Finite-size gap criteria for a 4-state chain with a matrix-product ground state

On an infinite chain with the states |0⟩, |1⟩, |2⟩, |3⟩, Ω has amplitudes ⋯A(s₁)A(s₂)⋯, where
A(0) = [[0,1], [0,−2]]
A(1) = [[2,0], [0,1]]
A(2) = [[1,0], [−1,0]]
A(3) = [[0,1], [1,0]]
In H = Σhᵢ, each h projects 2 adjacent sites on the kernel of their density matrix in Ω. Bound the bulk gap Δ.

All bounds are rounded outwards (lower ones down, upper ones up). The percentage width comes from the printed bounds, as does the percentage after “at least”, which is rounded down.

The entries of A(s₁)A(s₂) give the 2-site states that occur in Ω:
(1,1): −|02⟩ + |03⟩ + 4|11⟩ + 2|12⟩ + 2|21⟩ + |22⟩ − |32⟩ + |33⟩
(1,2): −2|00⟩ + |01⟩ + 2|10⟩ + 2|13⟩ + |20⟩ + |23⟩ − 2|30⟩ + |31⟩
(2,1): 2|02⟩ − 2|03⟩ − |12⟩ + |13⟩ − 2|21⟩ − |22⟩ + 2|31⟩ + |32⟩
(2,2): 4|00⟩ − 2|01⟩ − 2|10⟩ + |11⟩ − |20⟩ − |23⟩ + |30⟩ + |33⟩
They span 4 of 16 dimensions. Products of length 1 span all 2×2 matrices and 2 sites have exactly 4 zero-energy states. So on any longer stretch those differ only by their end indices, and Ω is the infinite chain's only one. The range of h is the orthogonal complement, spanned by these vectors:
|02⟩ + |03⟩
|20⟩ − |23⟩
|22⟩ + |32⟩
|10⟩ − |20⟩ − |23⟩
|21⟩ − |22⟩ + |32⟩
|02⟩ − |12⟩ + |21⟩ + |22⟩
|02⟩ + |20⟩ − |31⟩ + |33⟩
|13⟩ + |30⟩ − |32⟩ − |33⟩
|01⟩ − |12⟩ − |20⟩ + |22⟩ + |33⟩
|10⟩ − |12⟩ + |22⟩ + |30⟩ + |33⟩
|00⟩ + |01⟩ + |12⟩ − |22⟩ + |23⟩ − |33⟩
|03⟩ + |11⟩ − |12⟩ − |21⟩ − |22⟩ + |23⟩ − |31⟩

H² is H plus anticommutators, and only those of overlapping terms can be negative. Projectors obey {h₁,h₂} ≥ −c(h₁ + h₂), where c² is the largest eigenvalue x < 1 of h₁h₂. Its distinct blocks with such an x above 0:
On the 64 states connected to |000⟩ h₁ and h₂ have ranks 48 and 48; x = 0.371
So c ≤ 0.61: H² ≥ (1 − 2c)H has coefficient −0.22 and fails.

Finite-size criteria. Let εₘ be the least nonzero level of m consecutive terms. Here ε₄ ≥ 0.1873, so for weights wⱼ the translates of (Σwⱼhⱼ)² sum to at least ε₄(Σwⱼ)²H/4, by Cauchy–Schwarz. That sum counts the products of terms n apart with weight qₙ = Σwⱼwⱼ₊ₙ. Compared with q₁H², it lacks only products of commuting terms, which are ≥ 0, and h² = h bounds its excess.
Knabe's flat weights: w = (1, 1, 1, 1), q = (4, 3, 2, 1), so 3H² + H ≥ (4²/4)·0.1873H, which is empty unless ε₄ > 1/4.
Gosset and Mozgunov's j(m + 1 − j): w = (2, 3, 3, 2), q = (26, 21, 12, 4), so 21H² + 5H ≥ (10²/4)·0.1873H, which is empty unless ε₄ > 1/5.

The transfer map E(X) = ΣA(s)XA(s)ᵀ is [[5,0,0,2], [−1,2,1,−2], [−1,1,2,−2], [2,0,0,5]] on X₁₁,X₁₂,X₂₁,X₂₂. From (x − 1)(x − 3)²(x − 7) = 0 its top eigenvalue is λ = 7, with left eigenvector L = diag(1, 1) and right R = [[4,−3], [−3,4]]. The next in modulus is 3, so the correlation length is 1.18.

One site has density matrix [[20,−14,−9,10], [−14,20,11,−9], [−9,11,8,−7], [10,−9,−7,8]]/56. A single mode Σₓe^(ikx)(Oₓ − ⟨O⟩)Ω is orthogonal to Ω, so Δ is at most its energy f/S, where f and S are the Fourier sums over all x of ⟨O₀†HOₓ⟩ and of the connected Cₓ = ⟨O₀†Oₓ⟩. Cₓ and S come from unrounded values. The 9 best distinct bounds from the |s⟩⟨t|, with k the best multiple of π/2 or π/3 for each O:
O | ⟨O⟩ | C₀, C₁, C₂ | f | k | S | Δ ≤
|0⟩⟨0| | 5/14 | 45/196, 15/196, 45/1372 | 0.168 − (5/21756) cos k | 0 | 195/392 | 0.338
|0⟩⟨1| | −1/4 | 33/112, −1/784, 33/5488 | 509/1470 − (229/3626) cos k | 0 | 107/336 | 0.889
|0⟩⟨2| | −9/56 | 367/3136, −9/3136, 81/21952 | 0.1163 − 0.04793 cos k | 0 | 409/3136 | 0.525
|0⟩⟨3| | 5/28 | 87/784, −1/784, 3/784 | 0.1051 − 0.04304 cos k | 0 | 37/294 | 0.494
|1⟩⟨0| | −1/4 | 33/112, −1/784, 33/5488 | 0.435 − (143/2940) cos k | 0 | 107/336 | 1.22
|1⟩⟨1| | 5/14 | 45/196, 9/196, 27/1372 | 0.262 − (57/2590) cos k | 0 | 153/392 | 0.615
|1⟩⟨2| | 11/56 | 327/3136, 71/3136, 0.00697 | 0.1165 + 0.004606 cos k | 0 | 401/2352 | 0.711
|1⟩⟨3| | −9/56 | 367/3136, 47/3136, 0.00624 | 0.1355 − (93/9065) cos k | 0 | 389/2352 | 0.758
|3⟩⟨1| | −9/56 | 0.331, 47/3136, 0.00624 | 0.515 − 0.0613 cos k | 0 | 893/2352 | 1.20
Optimizing a plane wave of one tensor B that replaces the A's on 1, 2, 3, 4 sites (12, 48, 192, 768 parameters, 3 s) gives Δ ≤ 0.139, 0.138, 0.137, 0.137 at k = 0.

The lower bounds from each length follow, but no length makes a finite-size criterion positive. A semidefinite program also finds a γ for which H² − γH splits into positive m-term pieces and positive distant products, so Δ ≥ γ.
m | largest matrix | εₘ ≥ | unknowns in the program | γ | seconds
2 | 64 | 0.3908 | 78 | 0.0257 | 0.04
3 | 256 | 0.2468 | 1830 | 0.0997 | 3
4 | 1024 | 0.1873 | – | not run | 0.9

So 0.0997 ≤ Δ ≤ 0.137, a width of 27% of the upper bound. The level ε₄ exceeds Δ by at least 36%.

Multiplying A(3) by t and rebuilding h gives these brackets, from γ on 3 terms and B on 3 sites:
t | correlation length | Δ
1/3 | 2.21 | 0.0317 to 0.0406
1/2 | 1.96 | 0.0429 to 0.0543
1 | 1.18 | 0.0997 to 0.137
2 | 1.96 | 0.0401 to 0.102
3 | 3.22 | 0.00416 to 0.0415